Driven two-mode Jaynes–Cummings model with a Stark term and a cross-Kerr term: which of two sectors lies lower

A doublet (σz = ±1, σ₊ = σ₋† = |↑⟩⟨↓|) couples to untruncated oscillators a and b. In units of a's quantum,
H = a†a + 0.5b†b + 2.5σz − 0.5σz a†a + 0.1a†a b†b + 0.4(abσ₊ + a†b†σ₋) + 1.5(σ₊ + σ₋).
E₁ is the lowest energy among the states that H connects to |0,0,↓⟩ (no quanta in a, none in b), and E₂ the same for |1,0,↓⟩. Enclose E₂ − E₁.

Bounds, which may include a small safety margin, are rounded outwards (lower ones down, upper ones up), and pivots are rounded down. Gaps come from the printed numbers.

First sector. abσ₊ annihilates |0,0,↓⟩, and σ₊ and a†b†σ₋ alternately generate |0,0,↓⟩, |0,0,↑⟩, |1,1,↓⟩, |1,1,↑⟩, |2,2,↓⟩, …. In this chain d(n) = ⟨n|H|n⟩ and β(n) = ⟨n−1|H|n⟩², counting sites from 0.
|j,j,↓⟩: d(2j) = j + 0.5j − 2.5 + 0.5j + 0.1j² = 0.1j² + 2j − 2.5, β(2j) = 0.16j².
|j,j,↑⟩: d(2j+1) = j + 0.5j + 2.5 − 0.5j + 0.1j² = 0.1j² + j + 2.5, β(2j+1) = 2.25.
Thus d = −2.5, 2.5, −0.4, 3.6, 1.9, 4.9, 4.4, 6.4, … and β = 0, 2.25, 0.16, 2.25, 0.64, 2.25, 1.44, 2.25, ….

Second sector. abσ₊ annihilates |1,0,↓⟩, and σ₊ and a†b†σ₋ alternately generate |1,0,↓⟩, |1,0,↑⟩, |2,1,↓⟩, |2,1,↑⟩, |3,2,↓⟩, ….
|j+1,j,↓⟩: d(2j) = (j+1) + 0.5j − 2.5 + 0.5(j+1) + 0.1j(j+1) = 0.1j² + 2.1j − 1, β(2j) = 0.16j(j+1).
|j+1,j,↑⟩: d(2j+1) = (j+1) + 0.5j + 2.5 − 0.5(j+1) + 0.1j(j+1) = 0.1j² + 1.1j + 3, β(2j+1) = 2.25.
Thus d = −1, 3, 1.2, 4.2, 3.6, 5.6, 6.2, 7.2, … and β = 0, 2.25, 0.32, 2.25, 0.96, 2.25, 1.92, 2.25, ….

In the first sector, ψ = (50, −14, 3, −1) has Σψ² = 2706 and Σdψ² = −6250 + 490 − 3.6 + 3.6 = −5760, and the links subtract 2(700√2.25 + 42√0.16 + 3√2.25) ≥ 2142.6, so ⟨H⟩ ≤ (−5760 − 2142.6)/2706 ≤ −2.92. For any weight q > 0, a link can lower the energy by at most qψ(n)² + (β/q)ψ(n−1)², by a completed square. So H ≥ diag R, with R(n) = d(n) − q(n) − β(n+1)/q(n+1) and q(0) = 0. In the second sector, q(2j) = j+1 and q(2j+1) = 5 give, for n ≥ 1,
R(2j) = 0.1j² + 2.1j − 1 − (j+1) − 0.45 = 0.1j² + 1.1j − 2.45,
R(2j+1) = 0.1j² + 1.1j + 3 − 5 − 0.16(j+1) = 0.1j² + 0.94j − 2.16.
Beyond site 3, R(n) ≥ R(5) = 0.12 ≥ x = −1.516, so there the pivots of H − x, eliminated inwards by p(n) = d(n) − x − β(n+1)/p(n+1), are at least q(n). From q(4) = 3, rounding down:
p(3): 5.716 − 0.96/3 → 5.396
p(2): 2.716 − 2.25/5.396 → 2.299
p(1): 4.516 − 0.32/2.299 → 4.376
p(0): 0.516 − 2.25/4.376 → 0.001
All are positive, so E₂ ≥ −1.516 > −2.92 ≥ E₁.

Conversely, for E₂, ψ = (50, −17, 4, −1) has Σψ² = 2806 and Σdψ² = −2500 + 867 + 19.2 + 4.2 = −1609.6, and the links subtract 2(850√2.25 + 68√0.32 + 4√2.25) ≥ 2638.9, so ⟨H⟩ ≤ (−1609.6 − 2638.9)/2806 ≤ −1.514. For E₁, q(2j) = 2j and q(2j+1) = 6.25 give
R(2j) = 0.1j² + 2j − 2.5 − 2j − 0.36 = 0.1j² − 2.86,
R(2j+1) = 0.1j² + j + 2.5 − 6.25 − 0.08(j+1) = 0.1j² + 0.92j − 3.83.
Beyond site 3, R(n) ≥ R(4) = −2.46 ≥ x = −2.922, and from q(4) = 4:
p(3): 6.522 − 0.64/4 → 6.362
p(2): 2.522 − 2.25/6.362 → 2.168
p(1): 5.422 − 0.16/2.168 → 5.348
p(0): 0.422 − 2.25/5.348 → 0.001
Hence 1.404 ≤ E₂ − E₁ ≤ −1.514 + 2.922 = 1.408.

With more digits, and the two gaps' sum relative to the splitting of about 1.41:
last site kept | E₁ | E₂ | both gaps/splitting | decided | time
1 | [−2.9213, −2.9154] | [−1.517, −1.499] | 0.017 | yes | 4 ms
2 | [−2.92082, −2.92004] | [−1.5145, −1.5120] | 0.0023 | yes | 6 ms
3 | [−2.920800, −2.920777] | [−1.51429, −1.51414] | 1.2e-4 | yes | 5 ms
4 | [−2.9207971, −2.9207955] | [−1.5142328, −1.5142243] | 7.2e-6 | yes | 4 ms
So 1.406562 ≤ E₂ − E₁ ≤ 1.406573 from the last row, against 1.5 without the coupling. The last row's upper states have ⟨a†a⟩ ≈ 0.00262, ⟨b†b⟩ ≈ 0.00262 and ⟨σz⟩ ≈ −0.854, against ⟨a†a⟩ ≈ 1.01, ⟨b†b⟩ ≈ 0.00678 and ⟨σz⟩ ≈ −0.790 (uncertified).

With the couplings scaled by λ:
λ | E₂ − E₁
0.25 | [1.49, 1.50]
0.5 | [1.47, 1.48]
0.75 | [1.44, 1.45]
1 | [1.40, 1.41]
1.25 | [1.36, 1.37]
1.5 | [1.32, 1.33]
2 | [1.22, 1.23]